Anticommuting sets for five Pauli strings on five qubits

Each site has a spin ½ with Pauli matrices X, Y, Z, and a string is a product of these. Enclose the lowest eigenvalue E₀ of
  (a) H = 2Y₁X₂ + X₁Y₂ + X₁Y₅ + 2Z₃X₄ − 2Y₂X₃Y₅
  (b) H = 2Y₁X₂ − 2X₁Y₂ − X₁Y₅ + Z₃X₄ + 2Y₂X₃Y₅
  (c) H = −3Y₁X₂ + 4X₁Y₂ + X₁Y₅ − 4Z₃X₄ + 3Y₂X₃Y₅

Bounds are rounded outwards (lower ones down, upper ones up). Percentages come from the rounded numbers as printed.

(a) Giving each term its own lowest eigenvalue, E₀ ≥ −8. These terms anticommute:
  Y₁X₂ with X₁Y₅, Y₂X₃Y₅
  Z₃X₄ with Y₂X₃Y₅
A sum Σ aP of mutually anticommuting strings squares to Σ a², so it is at least −√(Σ a²). Splitting the terms into such groups,
  2Y₁X₂ + X₁Y₅ ≥ −√(4 + 1) = −√5
  2Z₃X₄ − 2Y₂X₃Y₅ ≥ −√(4 + 4) = −2√2
  X₁Y₂ ≥ −1
and E₀ ≥ −1 − 2√2 − √5 ≥ −6.0645.

Putting a = ⟨P⟩ gives Σ⟨P⟩² ≤ 1 on any such set. These inequalities can be added with weights, even where the sets overlap. The weighted sets
  2 × {X₁Y₂}
  3 × {Y₁X₂, X₁Y₅}
  2 × {Y₁X₂, Y₂X₃Y₅}
  5 × {Z₃X₄, Y₂X₃Y₅}
add up to 5⟨Y₁X₂⟩² + 2⟨X₁Y₂⟩² + 3⟨X₁Y₅⟩² + 5⟨Z₃X₄⟩² + 7⟨Y₂X₃Y₅⟩² ≤ 12. By Cauchy–Schwarz, with each squared coupling divided by its coefficient in that sum,
  ⟨H⟩² ≤ 12·(4/5 + 1/2 + 1/3 + 4/5 + 4/7) = 1262/35,
so E₀ ≥ −6.0048.

For an upper bound, take these blocks side by side (unnormalized, with Z = 1 on ↑):
  7|↑↑↑⟩ + |↑↑↓⟩ + 2i|↑↓↑⟩ + 2i|↑↓↓⟩ − 2|↓↑↑⟩ − 2|↓↑↓⟩ − 7i|↓↓↑⟩ − i|↓↓↓⟩ on sites 1, 2 and 3, with ⟨X₁⟩ = −16/29, ⟨Z₃⟩ = 24/29, ⟨X₁Y₂⟩ = −1, ⟨Y₁X₂⟩ = −21/29, ⟨Y₂X₃⟩ = 16/29
  |↑⟩ − |↓⟩ on site 4, with ⟨X₄⟩ = −1
  |↑⟩ + i|↓⟩ on site 5, with ⟨Y₅⟩ = 1
A term's mean is the product of its parts' means in the blocks. This gives ⟨H⟩ = 2·(−21/29) − 1 − 16/29 + 2·(24/29)·(−1) − 2·(16/29) = −167/29 ≤ −5.7586.

Hence −6.0048 ≤ E₀ ≤ −5.7586, a gap of 4.3% of the trial energy's depth below the spectrum's mean (at 0). Numerically (uncertified) E₀ ≈ −5.7747, so the lower bound has 93% of the slack.

(b) Term by term, E₀ ≥ −8. Grouping the terms,
  2Y₁X₂ − X₁Y₅ ≥ −√(4 + 1) = −√5
  Z₃X₄ + 2Y₂X₃Y₅ ≥ −√(1 + 4) = −√5
  −2X₁Y₂ ≥ −2
and E₀ ≥ −2 − 2√5 ≥ −6.4722.

The weighted sets
  3 × {X₁Y₂}
  2 × {Y₁X₂, X₁Y₅}
  2 × {Y₁X₂, Y₂X₃Y₅}
  2 × {Z₃X₄, Y₂X₃Y₅}
add up to 4⟨Y₁X₂⟩² + 3⟨X₁Y₂⟩² + 2⟨X₁Y₅⟩² + 2⟨Z₃X₄⟩² + 4⟨Y₂X₃Y₅⟩² ≤ 9. By Cauchy–Schwarz,
  ⟨H⟩² ≤ 9·(4/4 + 4/3 + 1/2 + 1/2 + 4/4) = 39,
so E₀ ≥ −√39 ≥ −6.2450.

For an upper bound, take these blocks side by side:
  |↑↑↑⟩ − |↑↑↓⟩ + 3i|↑↓↑⟩ − i|↑↓↓⟩ + 3|↓↑↑⟩ − |↓↑↓⟩ + i|↓↓↑⟩ − i|↓↓↓⟩ on sites 1, 2 and 3, with ⟨X₁⟩ = ⟨Z₃⟩ = 2/3, ⟨X₁Y₂⟩ = 1, ⟨Y₁X₂⟩ = ⟨Y₂X₃⟩ = −2/3
  |↑⟩ − |↓⟩ on site 4, with ⟨X₄⟩ = −1
  |↑⟩ + i|↓⟩ on site 5, with ⟨Y₅⟩ = 1
This gives ⟨H⟩ = 2·(−2/3) − 2 − 2/3 + (2/3)·(−1) + 2·(−2/3) = −6.

Hence −6.2450 ≤ E₀ ≤ −6, a gap of 4.1% of the trial energy's depth below the spectrum's mean (at 0). Numerically E₀ ≈ −6.0000, so the lower bound has all of the slack.

(c) Term by term, E₀ ≥ −15. Grouping the terms,
  −3Y₁X₂ + X₁Y₅ ≥ −√(9 + 1) = −√10
  −4Z₃X₄ + 3Y₂X₃Y₅ ≥ −√(16 + 9) = −5
  4X₁Y₂ ≥ −4
and E₀ ≥ −9 − √10 ≥ −12.1623.

The weighted sets
  6 × {X₁Y₂}
  3 × {Y₁X₂, X₁Y₅}
  2 × {Y₁X₂, Y₂X₃Y₅}
  7 × {Z₃X₄, Y₂X₃Y₅}
add up to 5⟨Y₁X₂⟩² + 6⟨X₁Y₂⟩² + 3⟨X₁Y₅⟩² + 7⟨Z₃X₄⟩² + 9⟨Y₂X₃Y₅⟩² ≤ 18. By Cauchy–Schwarz,
  ⟨H⟩² ≤ 18·(9/5 + 16/6 + 1/3 + 16/7 + 9/9) = 5094/35,
so E₀ ≥ −12.0642.

For an upper bound, start from the uniform mixture with Y₁X₂ = Z₃X₄ = 1, X₁Y₂ = −1. With c = cos θ and s = sin θ, U = exp(iθG/2) has U†PU = cP + i·sPG if P anticommutes with G. Apply U in turn for
  G = Y₂Y₃X₄Y₅, c₁ = 12/13, s₁ = 5/13
  G = Z₁X₂Y₅, c₂ = 40/41, s₂ = −9/41
Only products of the fixed strings have nonzero means in the starting state, so ⟨Y₁X₂⟩ = c₁c₂ = 480/533, ⟨X₁Y₂⟩ = −1, ⟨X₁Y₅⟩ = c₁s₂ = −108/533, ⟨Z₃X₄⟩ = c₁ = 12/13, ⟨Y₂X₃Y₅⟩ = −s₁c₂ = −200/533. This gives ⟨H⟩ = −3·(480/533) + 4·(−1) − 108/533 − 4·(12/13) + 3·(−200/533) = −6248/533 ≤ −11.7223.

Hence −12.0642 ≤ E₀ ≤ −11.7223, a gap of 2.9% of the trial energy's depth below the spectrum's mean (at 0). Numerically E₀ ≈ −11.8102, so the lower bound has 74% of the slack.